A lower bound from overlapping impurity models for a C₁₄H₁₂ cation with two hexagons in the Hubbard model

The neutral parent is C₁₄H₁₂, with the SMILES [CH2]c1cc([CH2])c2cccc(C=C)c2c1. Its 14 carbons, numbered in that order, have one π orbital each, and the 15 bonds are 1–2–3–4–5, 6–7–…–12, 13–14, 2–14, 4–6, 6–13 and 10–13. The Hamiltonian is H = −t Σ hᵢⱼ + U Σ nᵢ↑nᵢ↓, where hᵢⱼ = Σσ (c†ᵢσ cⱼσ + h.c.) hops along a bond. Here t = 1 and U = 1, so energies are in units of t.

We bound E₀, the lowest energy of this finite lattice model with 13 π electrons, by writing H as small impurity models plus free electrons.

Bounds are rounded outwards (lower ones down, upper ones up). Gaps and their percentages come from the printed numbers.

The Hückel levels are ±2.423, ±1.875, ±1.588, ±1.223, ±1.088, ±0.642 and 0 (twice), so 13 free electrons leave an open shell, with one in the two orbitals at 0. The best determinant found gives −14.740 and a matrix-product state of bond dimension 320 gives E₀ ≤ −14.967. The difference, 0.227, serves as the correlation energy.

Let P be the spin-summed density matrix of free electrons at a temperature τ. For τ = 0.1, the best of seven tried for single atoms, the chemical potential is −0.11 and the occupations, each rounded from its full value, are over 1.99 (×5), 1.99, 0.50 (×2) and under 0.01 (×6). In P, atom i is tied to just one other orbital, its bath fᵢ ∝ Σ Pᵢⱼcⱼ over j ≠ i. Since n↑n↓ = 0.5(n − 1)² + 0.5(n − 1), we take from H, for each atom, the two-orbital piece 0.5(nᵢ − 1)² − vΣσ(c†ᵢσfᵢσ + h.c.) + a(nᵢ − 1) + b(Σσ f†ᵢσfᵢσ − 1), with fᵢ normalized. What remains has no interaction, and the lowest energies of all the parts add up to a lower bound, although the fᵢ overlap. A piece's lowest energy is taken over all electron numbers. Below, fᵢ is row i of 100P, rounded and without its smallest entries; v, a and b are tuned; and the slack is the piece's mean in the trial state less its bound.

atom | fᵢ ∝ | v | a | b | energy ≥ | slack
1 | 64c₂ + 14c₃ + 13c₁₄ − 12c₁₃ − 11c₄ + 9c₇ − 8c₅ − 7c₆ + 7c₈ − 6c₁₀ + 6c₁₂ + 5c₁₁ | 0.18 | 0.05 | −0.16 | −0.2031 | 0.055
2 | 64c₁ + 53c₃ + 51c₁₄ − 14c₆ − 11c₅ − 9c₁₀ + 8c₈ + 5c₁₂ | 0.65 | 0.4 | 0.28 | −1.0776 | 0.017
3 | 57c₄ + 53c₂ − 19c₁₃ + 18c₅ + 14c₁ − 10c₇ + 9c₉ + 3c₁₁ + 3c₁₄ | 0.24 | −0.03 | −0.23 | −0.3051 | 0.059
4 | 68c₅ + 57c₃ + 41c₆ − 18c₁₄ − 11c₁ − 8c₈ − 3c₁₂ | 0.54 | 0.45 | 0.32 | −0.8634 | 0.019
5 | 68c₄ − 20c₇ + 18c₃ − 11c₂ + 11c₉ − 10c₁₄ − 8c₁ − 7c₁₃ + 5c₆ − 5c₈ + 5c₁₀ − 5c₁₂ − 3c₁₁ | 0.19 | 0.02 | −0.16 | −0.2155 | 0.061
6 | 63c₇ + 51c₁₃ + 41c₄ − 27c₉ − 14c₂ + 8c₁₄ − 7c₁ + 5c₅ + 4c₈ − 4c₁₀ + 4c₁₂ | 0.39 | −0.16 | −0.25 | −0.5718 | 0.034
7 | 66c₈ + 63c₆ − 28c₁₀ − 20c₅ + 19c₁₂ − 10c₃ + 9c₁ − 5c₁₄ | 0.29 | 0.32 | 0.23 | −0.3844 | 0.028
8 | 66c₇ + 65c₉ − 22c₁₃ + 8c₂ − 8c₄ − 8c₁₁ − 8c₁₄ + 7c₁ − 5c₅ + 4c₆ + 4c₁₀ − 4c₁₂ | 0.37 | −0.11 | −0.21 | −0.5344 | 0.033
9 | 65c₈ + 63c₁₀ − 27c₆ − 27c₁₂ + 11c₅ + 9c₃ − 9c₁₄ | 0.35 | 0.37 | 0.29 | −0.4955 | 0.021
10 | 63c₉ + 49c₁₃ + 44c₁₁ − 28c₇ − 9c₂ + 8c₁₄ − 6c₁ + 5c₅ − 4c₆ + 4c₈ + 4c₁₂ | 0.28 | −0.15 | −0.23 | −0.3655 | 0.047
11 | 88c₁₂ + 44c₁₀ − 11c₁₄ − 8c₈ + 5c₁ + 3c₃ − 3c₅ | 0.42 | 0.15 | 0.12 | −0.6267 | 0.013
12 | 88c₁₁ − 27c₉ + 19c₇ − 17c₁₃ − 8c₁₄ + 6c₁ + 5c₂ − 5c₅ + 4c₆ − 4c₈ + 4c₁₀ − 3c₄ | 0.2 | −0.04 | −0.09 | −0.2226 | 0.037
13 | 60c₁₄ + 51c₆ + 49c₁₀ − 22c₈ − 19c₃ − 17c₁₂ − 12c₁ − 7c₅ | 0.62 | 0.42 | 0.31 | −1.0182 | 0.014
14 | 60c₁₃ + 51c₂ − 18c₄ + 13c₁ − 11c₁₁ − 10c₅ − 9c₉ + 8c₆ − 8c₈ + 8c₁₀ − 8c₁₂ − 5c₇ + 3c₃ | 0.27 | −0.05 | −0.27 | −0.3620 | 0.064

The 14 pieces add up to at least −7.2458. H's one-body matrix less theirs has eigenvalues e = −1.667, −1.156, −0.837, −0.525, −0.319, −0.141 (twice), −0.135, −0.120, 0.044, 0.292, 0.696, 0.961 and 1.457, and the remainder is Σ e(n − 1) over those orbitals, plus (U/2)(13 − 14) = −0.5. With 13 electrons Σ e(n − 1) is at least −7.841, so E₀ ≥ −0.5 − 7.841 − 7.2458 = −15.5868. The 14 pieces' slacks add up to 0.502, which is 81% of the 0.6198 between this and the upper bound.

With P unrounded, τ sets how far the baths reach. A piece can also be a bond with its baths (orthogonalized to it and each other), any one-body terms and tuned shares of U. Each bound is found and verified in about 0.3 s for atoms and 1.5 s for bonds, and gaps are shares of the correlation energy.

τ | neighbours' share of Σ Pᵢⱼ², i ≠ j | E₀ ≥ from 14 atoms | gap | E₀ ≥ from 15 bonds | gap
0.1 | 88% | −15.562 | 262% | −15.222 | 112%
0.2 | 90% | −15.602 | 280% | −15.231 | 116%
0.3 | 92% | −15.676 | 312% | −15.235 | 118%
0.5 | 96% | −15.744 | 342% | −15.244 | 122%
0.7 | 98% | −15.836 | 383% | −15.273 | 135%
1 | 99% | −15.935 | 426% | −15.312 | 152%
2 | 99.9% | −16.051 | 478% | −15.363 | 174%

Without baths, the bounds and gaps are −17.679 (1195%) for atoms, −16.856 (832%) for bonds, −16.129 (512%) for triples and −15.618 (287%) for connected sets of four. At best, −15.222 ≤ E₀ ≤ −14.967. At other U, the best of those temperatures give:

U | best determinant | E₀ ≤ | τ | E₀ ≥ from atoms | gap | τ | E₀ ≥ from bonds | gap
0.5 | −16.202 | −16.260 | 0.1 | −16.532 | 469% | 0.1 | −16.369 | 188%
2 | −11.896 | −12.744 | 0.5 | −14.131 | 164% | 0.7 | −13.309 | 67%
4 | −7.759 | −9.580 | 1 | −11.998 | 133% | 1 | −10.612 | 57%
8 | −4.723 | −6.513 | 2 | −9.799 | 184% | 2 | −8.107 | 89%